Quantum Max Cut on a graph with 7 vertices and 12 edges

On 7 qubits, hᵢⱼ = (1 − SWAPᵢⱼ)/2 projects on a singlet. Bound the top eigenvalue λ of Σ hᵢⱼ over the 12 edges 1–2, 2–3, 2–4, 2–5, 2–6, 2–7, 4–5, 4–6, 4–7, 5–6, 5–7, 6–7.

Bounds are rounded outwards (lower ones down, upper ones up). Percentages come from the printed bounds, and the share of λ that the matching achieves is rounded down.

Any state's score bounds λ from below. A maximum cut, {1,3,5,6,7} | {2,4}, misses 2–4, 5–6, 5–7, 6–7, and scores 8/2 as a product state. Singlets on the matching 1–2, 4–6, 5–7 leave 1/4 on the other edges, and score 3 + 9/4 = 5.25.

From above, a star of d edges has Σh ≤ (d+1)/2, so the positive parts of 2⟨h⟩ − 1 form a fractional matching. Its dual, yᵢ + yⱼ ≥ 1 with y = 1 on {2} and 1/2 on {4,5,6,7} (0 elsewhere), gives λ ≤ (12 + 3)/2 = 7.5.

Squares of Hermitian operators are nonnegative, and expand by h² = h and {hᵢⱼ, hᵢₖ} = (hᵢⱼ + hᵢₖ − hⱼₖ)/2. Images are under the 48 symmetries generated by (6 7), (4 5), (5 6) and (1 3).
  (3 − 2(h₁₂ + h₂₃))² = 9 − 6(h₁₂ + h₂₃) − 2h₁₃, weight 1
  (6 − 3(h₁₂ + h₂₃) − (h₂₄ + h₂₅ + h₂₆ + h₂₇))² ≤ 36 − 16.5(h₁₂ + h₂₃) − 6.5(h₂₄ + h₂₅ + h₂₆ + h₂₇) − 0.5(h₄₅ + h₄₆ + h₄₇ + h₅₆ + h₅₇ + h₆₇) (non-edges dropped), weight 19
  (7 − 3h₂₄ − 4(h₄₅ + h₄₆ + h₄₇))² = 49 − 15h₂₄ − 18(h₄₅ + h₄₆ + h₄₇) − 6(h₂₅ + h₂₆ + h₂₇) − 8(h₅₆ + h₅₇ + h₆₇), weight 6, 4 images
The weighted sum is ≥ 0, with constant 9 + 19×36 + 4×6×49 = 1869. Dropping non-edges, each coefficient of −h should reach 321:
  1–2, 2–3: 6 + 19×16.5 = 319.5, short by 1.5 each
  2–4, 2–5, 2–6, 2–7: 19×6.5 + 6×15 + 3×6×6 = 321.5
  4–5, 4–6, 4–7, 5–6, 5–7, 6–7: 19×0.5 + 2×6×18 + 2×6×8 = 321.5
Since h ≤ 1, λ ≤ (1869 + 3)/321 < 5.8318.

Diagonalization certifies 5.49999 ≤ λ ≤ 5.50001. Measured from the lower end, the stars are 36% off and these squares 6.0%. At level k of a hierarchy, a semidefinite program finds the best sum of squares of degree-k polynomials in Paulis or swaps:
  Pauli level 1 (5 moments): λ ≤ 6.3751, 16% off
  swap level 1 (14 moments): λ ≤ 5.50001, <0.001% off
  Pauli level 2 (14 moments): λ ≤ 5.50001, <0.001% off
  swap level 2 (21 moments): λ ≤ 5.50001, <0.001% off

Total spin 7/2 scores 0. For each lower total spin S, the top eigenvalue, and its bound from swap level 1 with ⟨hS²⟩ = S(S+1)⟨h⟩ imposed:
  S = 5/2, irrep [6,1], dimension 7 − 1 = 6: 3.5; bound 3.501
  S = 3/2, irrep [5,2], dimension 21 − 7 = 14: 5; bound 5.001
  S = 1/2, irrep [4,3], dimension 35 − 21 = 14: 5.5; bound 5.501
Only S = 1/2 has a bound reaching λ.

By the printed squares alone, the matching achieves 5.25/5.8318 ≥ 90.0% of λ.